Temple and Schur bounds for Cu₄ as a three-armed star

All 4 sites are Cu²⁺ (s = 1/2). H = Σ J Sᵢ·Sⱼ over 3 bonds (model values, cm⁻¹):
J = 24 on 1–4
J = 20 on 1–3
J = 15 on 1–2
Bound E(S), the lowest energy of total spin S, and find the ground state's spin.

Bounds are rounded outwards (lower ones down, upper ones up), and the squared elements w and the terms of Schur's sum are rounded up. Errors and differences come from the printed numbers.

With S(…) summing spins, H is H₀ = 20 S₁·S(2,3,4) plus V = −5 S₁·S₂ + 4 S₁·S₄. If S(2,4) and S(2,3,4) have spins a and b, H₀ has Kambe's levels ε = −10 b(b+1) + 10 S(S+1) − 7.5. Piece by piece,
  −5 S₁·S₂ ≥ −5×(1/2)×(1/2) = −1.25
  4 S₁·S₄ ≥ −4×(1/2)×(1/2 + 1) = −3
So V ≥ −1.25 − 3 = −4.25.

By Weyl, a sector's nth level is at least its nth ε − 4.25; ρ is this bound for n = 2. Its first Kambe state has ⟨H⟩ = η ≥ E, where each bond of V adds J × projection factors × the dot product of the groups it joins. V's squared elements w to other states follow from 6j symbols, and only nonzero ones are listed. Temple gives E ≥ η − Σw/(ρ − η) if η < ρ. The Schur complement gives E ≥ L if L < ρ and Σ w/(ε − 4.25 − L) ≤ η − L.

S = 1, 3 multiplets: (a, b) = (1, 3/2) at ε = −25, (0, 1/2) at 5, (1, 1/2) at 5.
  η = −25 − 5×(1/3)×(−5/4) + 4×(1/3)×(−5/4) = −295/12, between −24.58334 and −24.58333, and ρ = 0.75.
  To (0, 1/2) at 5: w = (−5 − 4)²×1/6 = 13.5
  To (1, 1/2) at 5: w = (−5 + 4)²×1/18 < 0.055556
  Temple: E ≥ −24.58334 − 13.555556/25.33333 ≥ −25.119.
  Schur: L = −25.108 works, as 13.5/25.858 + 0.055556/25.858 ≤ 0.52209 + 0.00215 = 0.52424 ≤ 0.52466.

S = 0, 2 multiplets: (a, b) = (0, 1/2) at ε = −15, (1, 1/2) at −15.
  η = −15 + 0 + 0 = −15. The lowest ε is degenerate, so Weyl's E ≥ −19.25 stands.

Diagonalization certifies −25.0331 ≤ E(1) ≤ −25.0330. Errors from that upper end, relative to η − E ≈ −24.58333 + 25.033 = 0.44967, with Schur and Ritz keeping the lowest Kambe states exactly:
  Weyl: ≥ −29.25 (938%)
  Temple: ≥ −25.119 (19%)
  1 state: ≥ −25.108 (17%), ≤ −24.58333 (100%)
Second-order perturbation theory, −24.58333 − 13.5/30 − 0.055556/30 ≈ −25.0352, is too low by 0.49% of η − E.

For other spins Weyl gives E(2) ≥ 10.75 from (1, 3/2). So S = 1 is lowest, by between −19.25 + 25.033 = 5.783 and −15 + 25.0331 = 10.0331 cm⁻¹.